Density-matrix bounds for hydrogen sulfide (H₂S) as the orbital space grows

The model geometry is C2v, with these bond lengths in Å: each S–H 1.35. Angle: H1–S–H2 92°. H(M) is the Coulomb Hamiltonian of 8 electrons in the 4 highest filled orbitals of restricted Hartree–Fock/def2-SVP and the first M − 4 of their MP2 natural virtual orbitals, with 5 inner orbitals (3 a₁, 1 b₁, 1 b₂) kept full. This finite model is defined by its integrals in double precision, and its lower bounds say nothing about the continuum.

Orbitals (C2v labels; main atomic weights; outer means beyond the valence shells):
1 (a₁): σ(S–H); S 3s 69%, H 1s 28%
2 (b₂): σ(S–H); S 3p 51%, H 1s 47%
3 (a₁): on S; S 3p 68%, H 1s 15%
4 (b₁): S 3pπ
5 (b₂): σ*(S–H); S 3p 47%, H 1s 45%
6 (a₁): σ*(S–H); H 1s 38%, S 3p 25%, non-valence 25%
7 (b₁), 8 (a₂), 9 (a₁): outer S d
10 (a₁), 11 (b₂): outer
12 (b₁): outer S p

E(M) is its lowest singlet eigenvalue, in millihartree (mEh) from the Hartree–Fock determinant Φ, at −398.5668 hartree. How tight are the lower bounds at M = 5, 6, 8, 9, 10 and 12, and does a bound for one space hold in the next?

Energy bounds are rounded outwards (lower ones down, upper ones up), and the tabulated MP2, CCSD and CCSD(T) energies towards E. The gaps and percentages that follow come from the printed numbers, and are rounded up where marked ≤.

⟨H⟩ is linear in the one- and two-electron density matrices (the moments), so its minimum under conditions that every state obeys is a lower bound, here certified in interval arithmetic. The minimizing moments are called the optimum. With annihilators a, occupations n = a†a and their total N, ⟨B†B⟩ ≥ 0 for any linear combination B of monomials aa (D), a†a† (Q) or a†a (G). For aaa (T1) or a†aa (T2), the three-electron terms cancel in ⟨B†B + BB†⟩ ≥ 0. The moments are spin-invariant, and obey the sum rules ⟨X(N − 8)⟩ = ⟨XS_z⟩ = 0 for X = 1 or a†a.

The MP2 occupations of orbitals 5 to 12 are 0.024, 0.019, 0.011, 0.011, 0.0099, 0.0083, 0.0073, 0.0072. Full CI gives the trial states Ψ, which are numerically exact.
M | determinants | totally symmetric singlet functions | distinct moments | E ≤
5 | C(5,4)² = 25 | 7 | 70 | −13.5209
6 | C(6,4)² = 225 | 37 | 135 | −32.1374
8 | C(8,4)² = 4,900 | 468 | 319 | −66.733
9 | C(9,4)² = 15,876 | 1,380 | 498 | −84.835
10 | C(10,4)² = 44,100 | 3,588 | 755 | −98.191
12 | C(12,4)² = 245,025 | 17,945 | 1,464 | −125.219

Lower bounds, each with its gap over the correlation energy −E(M) and its seconds:
M | DQ | DQG | DQG+T1 | DQG+T1+T2
5 | −13.5210 (≤ 0.00074%, 0.01) | −13.5210 (≤ 0.00074%, 0.02) | −13.5210 (≤ 0.00074%, 0.03) | −13.5210 (≤ 0.00074%, 0.07)
6 | −52.3 (63%, 0.02) | −33.551 (4.4%, 0.04) | −32.974 (2.6%, 0.06) | −32.1462 (0.027%, 0.2)
8 | −299 (348%, 0.05) | −84.78 (27%, 0.08) | −72.71 (9.0%, 0.2) | −67.006 (0.41%, 1.2)
9 | −470 (454%, 0.08) | −112.5 (33%, 0.1) | −94.80 (12%, 0.4) | −85.253 (0.49%, 3.2)
10 | −574 (485%, 0.2) | −130.8 (33%, 0.3) | −112.20 (14%, 0.8) | −98.735 (0.55%, 7.9)
12 | −809 (546%, 0.8) | −162.3 (30%, 1.1) | −147.6 (18%, 3.4) | −125.985 (0.61%, 41)
At M = 5 there are only two holes, for which Q is exact.

At M = 6 (moments are uncertified), the DQG optimum violates T1, for example on orbitals 2 [σ(S–H)], 3 [on S], 4 [S 3pπ] and 5, 6 [σ*(S–H)]. Take B₁ = a₄↑a₃↓a₂↑, B₂ = a₄↑a₃↑a₂↓ and B₃ = a₆↑a₅↓a₄↑ (braces are anticommutators).
rounded mean of | Ψ | DQG
{B₁†, B₁} = n₂↑n₃↓n₄↑ + (1−n₂↑)(1−n₃↓)(1−n₄↑) = 1 − n₂↑ − n₃↓ − n₄↑ + n₂↑n₃↓ + n₂↑n₄↑ + n₃↓n₄↑ | 0.9797 | 0.9822
{B₂†, B₂} = n₂↓n₃↑n₄↑ + (1−n₂↓)(1−n₃↑)(1−n₄↑) | 0.9797 | 0.9819
{B₃†, B₃} = n₄↑n₅↓n₆↑ + (1−n₄↑)(1−n₅↓)(1−n₆↑) | 0.0037 | 0.0027
{B₁†, B₂} = [n₄↑ + (1−n₄↑)]a†₂↑a†₃↓a₃↑a₂↓ = a†₂↑a†₃↓a₃↑a₂↓ | −0.0033 | −0.0035
{B₁†, B₃} = [n₄↑ + (1−n₄↑)]a†₂↑a†₃↓a₆↑a₅↓ = a†₂↑a†₃↓a₆↑a₅↓ | 0.0383 | 0.0398
{B₂†, B₃} = [n₄↑ + (1−n₄↑)]a†₂↓a†₃↑a₆↑a₅↓ = a†₂↓a†₃↑a₆↑a₅↓ | −0.0424 | −0.0441
For B = B₁ − B₂ − 19B₃, the last column gives ⟨B†B + BB†⟩ = 0.9822 + 0.9819 + 361×0.0027 + 2×0.0035 − 38×0.0398 − 38×0.0441 = −0.2424, against 0.2351 in Ψ. Alone, this 3×3 block gives E ≥ −33.502, closing 3.5% of the gap.

At M = 6, the DQG optimum violates T2, for example on orbitals 2 [σ(S–H)], 3 [on S] and 5, 6 [σ*(S–H)]. Take B₁ = a†₆↓a₅↑a₃↓ and B₂ = a†₆↓a₆↑a₂↓.
rounded mean of | Ψ | DQG
{B₁†, B₁} = n₃↓n₅↑(1−n₆↓) + (1−n₃↓)(1−n₅↑)n₆↓ = n₆↓ + n₃↓n₅↑ − n₃↓n₆↓ − n₅↑n₆↓ | 0.0068 | 0.0075
{B₂†, B₂} = n₂↓n₆↑(1−n₆↓) + (1−n₂↓)(1−n₆↑)n₆↓ | 0.0033 | 0.0009
{B₁†, B₂} = [(1−n₆↓) + n₆↓]a†₃↓a†₅↑a₆↑a₂↓ = a†₃↓a†₅↑a₆↑a₂↓ | −0.0042 | −0.0040
In the last column the cross term's size exceeds the Cauchy–Schwarz limit √(0.0075×0.0009) = 0.0026. For B = B₁ + 2B₂, ⟨B†B + BB†⟩ = 0.0075 + 4×0.0009 − 4×0.0040 = −0.0049, against 0.0032 in Ψ. Alone, this 2×2 block gives E ≥ −33.445, closing 7.5% of the gap.

At M = 8, the DQG optimum violates T1, for example on orbitals 2 [σ(S–H)], 3 [on S], 5, 6 [σ*(S–H)] and 7 [outer S d]. Take B₁ = a₇↑a₆↑a₂↑ and B₂ = a₇↑a₅↑a₃↑.
rounded mean of | Ψ | DQG
{B₁†, B₁} = n₂↑n₆↑n₇↑ + (1−n₂↑)(1−n₆↑)(1−n₇↑) = 1 − n₂↑ − n₆↑ − n₇↑ + n₂↑n₆↑ + n₂↑n₇↑ + n₆↑n₇↑ | 0.0088 | 0.0108
{B₂†, B₂} = n₃↑n₅↑n₇↑ + (1−n₃↑)(1−n₅↑)(1−n₇↑) | 0.0038 | 0.0005
{B₁†, B₂} = [n₇↑ + (1−n₇↑)]a†₂↑a†₆↑a₅↑a₃↑ = a†₂↑a†₆↑a₅↑a₃↑ | −0.0050 | −0.0061
In the last column the cross term's size exceeds the Cauchy–Schwarz limit √(0.0108×0.0005) = 0.0023. For B = B₁ + 2B₂, ⟨B†B + BB†⟩ = 0.0108 + 4×0.0005 − 4×0.0061 = −0.0116, against 0.0040 in Ψ. Alone, this 2×2 block gives E ≥ −84.41, closing 2.1% of the gap.

At M = 8, the DQG optimum violates T2, for example on orbitals 2 [σ(S–H)], 4 [S 3pπ] and 5 [σ*(S–H)]. Take B₁ = a†₄↓a₅↓a₂↑ and B₂ = a†₄↑a₅↑a₂↑.
rounded mean of | Ψ | DQG
{B₁†, B₁} = n₂↑(1−n₄↓)n₅↓ + (1−n₂↑)n₄↓(1−n₅↓) = n₄↓ − n₂↑n₄↓ + n₂↑n₅↓ − n₄↓n₅↓ | 0.0063 | 0.0020
{B₂†, B₂} = n₂↑(1−n₄↑)n₅↑ + (1−n₂↑)n₄↑(1−n₅↑) | 0.0049 | 0.0008
{B₁†, B₂} = −[n₂↑ + (1−n₂↑)]a†₄↑a†₅↓a₅↑a₄↓ = −a†₄↑a†₅↓a₅↑a₄↓ | −0.0008 | −0.0030
In the last column the cross term's size exceeds the Cauchy–Schwarz limit √(0.0020×0.0008) = 0.0013. For B = B₁ + B₂, ⟨B†B + BB†⟩ = 0.0020 + 0.0008 − 2×0.0030 = −0.0032, against 0.0096 in Ψ. Alone, this 2×2 block gives E ≥ −84.74, closing 0.2% of the gap.

The best bounds enclose the fall in E at each step. The last two columns name the first trial state that lies below the smaller space's lower bound.
step | at least | at most | undercuts DQG | undercuts DQ
5 → 6 | −13.5210 − (−32.1374) = 18.6164 | −13.5209 − (−32.1462) = 18.6253 | M = 6 | M = 6
6 → 8 | −32.1462 − (−66.733) = 34.5868 | −32.1374 − (−67.006) = 34.8686 | M = 8 | M = 8
8 → 9 | −67.006 − (−84.835) = 17.829 | −66.733 − (−85.253) = 18.52 | M = 9 | none here
9 → 10 | −85.253 − (−98.191) = 12.938 | −84.835 − (−98.735) = 13.9 | M = 12 | none here
10 → 12 | −98.735 − (−125.219) = 26.484 | −98.191 − (−125.985) = 27.794 | none here | none here
So a bound does not carry over: the best one for M = 5, 6, 8, 9 or 10 is provably false in the next space.

Floating-point approximations, and the side of E(M) on which the bounds put them:
M | MP2 | CCSD | CCSD(T)
5 | −9.6 above | −13.5209 undecided | −13.5209 undecided
6 | −22.2 above | −32.081 above | −32.1226 above
8 | −52.9 above | −66.09 above | −66.552 above
9 | −70.8 above | −83.78 above | −84.58 above
10 | −81.5 above | −96.86 above | −97.89 above
12 | −105.9 above | −123.55 above | −124.82 above
With all 19 virtual orbitals, MP2 gives −142.6.